Sums of squares for a spin-½ chain with XXZ, ZXX and XX terms

Each site n ∈ ℤ has a spin ½, with Pauli matrices Xₙ, Yₙ, Zₙ, and

H = Σₙ [−XₙXₙ₊₁Zₙ₊₂ − ZₙXₙ₊₁Xₙ₊₂ + 0.75 XₙXₙ₊₁].

Bound the ground-state energy per site, e, by writing H as a constant plus squares.

Bounds are rounded outwards (lower ones down, upper ones up), but values after ≈ are rounded to the nearest. Gaps come from the printed numbers.

Term by term, e ≥ −2.75. Anticommuting terms do better, with a term shared among its translates where that helps: (−0.5X₁X₂Z₃ − 0.5X₂X₃Z₄ + 0.75X₃X₄)² = 1.0625 and (−(1/3)Z₁X₂X₃ − (1/3)Z₂X₃X₄ − (1/3)Z₃X₄X₅)² = 1/3, so e ≥ −√1.0625 − √(1/3) ≥ −1.609.

A square A†A has a nonnegative mean, and a Pauli string's lies in [−1, 1]. Write ≃ for equality once summed over translates.
A = 12 + 2Z₃ + 6X₂X₃ − 4Z₁X₂X₃ − 6Z₂X₃X₄ − 5Z₃X₄X₅ has A†A = 261 − 48Z₁ + 48Z₃ + 144X₂X₃ − 20X₄X₅ − 96Z₁X₂X₃ − 144Z₂X₃X₄ − 120Z₃X₄X₅ ≃ 261 + 124X₁X₂ − 360Z₁X₂X₃.
B = 8 + Z₃ + 4X₃X₄ − 3X₁X₂Z₃ − 4X₂X₃Z₄ − 2X₃X₄Z₅ has B†B = 110 + 16Z₃ − 16Z₅ − 6X₁X₂ + 64X₃X₄ − 48X₁X₂Z₃ − 64X₂X₃Z₄ − 32X₃X₄Z₅ ≃ 110 + 58X₁X₂ − 144X₁X₂Z₃.
The summand of H is then ≃ (1/360) A†A + (1/144) B†B − 67/45 + (1/360) X₁X₂, so e ≥ −67/45 − 1/360 = −179/120 ≈ −1.4917.

Matrix-product states of bond dimension χ give e ≤ −1.384 (χ = 2), −1.412 (χ = 4) and −1.4130 (χ = 8 to 32). From its unrounded means, the best has ⟨A†A⟩ = 14.24 and ⟨B†B⟩ = 5.5. With their weights these contribute 0.0396 + 0.0382 = 0.0778 to its excess of about 0.0787 over −179/120, and the leftover strings the rest. The best product state found has −1.3167, which puts the correlation energy at about 0.0963. Gaps to −1.4130 below are fractions of that.

A semidefinite program finds the best squares built from all strings, of limited length, in a window of sites, with leftover terms of H bounded by their size:

most factors | most sites spanned | window | strings | e ≥ | gap | time
1 | 1 | 4 | 13 | −2.75 | 14× | 0.01 s
1 | 1 | 12 | 37 | −2.75 | 14× | 0.02 s
2 | 2 | 4 | 40 | −1.611 | 206% | 0.02 s
2 | 2 | 10 | 112 | −1.585 | 179% | 0.09 s
2 | 3 | 6 | 100 | −1.486 | 76% | 0.07 s
3 | 3 | 4 | 112 | −1.601 | 195% | 0.06 s
3 | 3 | 6 | 208 | −1.430 | 18% | 0.6 s
2 | 3 | 10 | 184 | −1.475 | 64% | 0.5 s
3 | 3 | 8 | 304 | −1.4229 | 10% | 3 s
3 | 4 | 6 | 397 | −1.428 | 16% | 3 s

So −1.4229 ≤ e ≤ −1.4130. The lower bound comes from the row (3, 3, 8), by a separate certificate that is not printed.

uncertified mean | best row's optimum | trial state
XₙXₙ₊₁Zₙ₊₂ | 0.466 | 0.448
ZₙXₙ₊₁Xₙ₊₂ | 0.466 | 0.448
XₙXₙ₊₁ | −0.653 | −0.689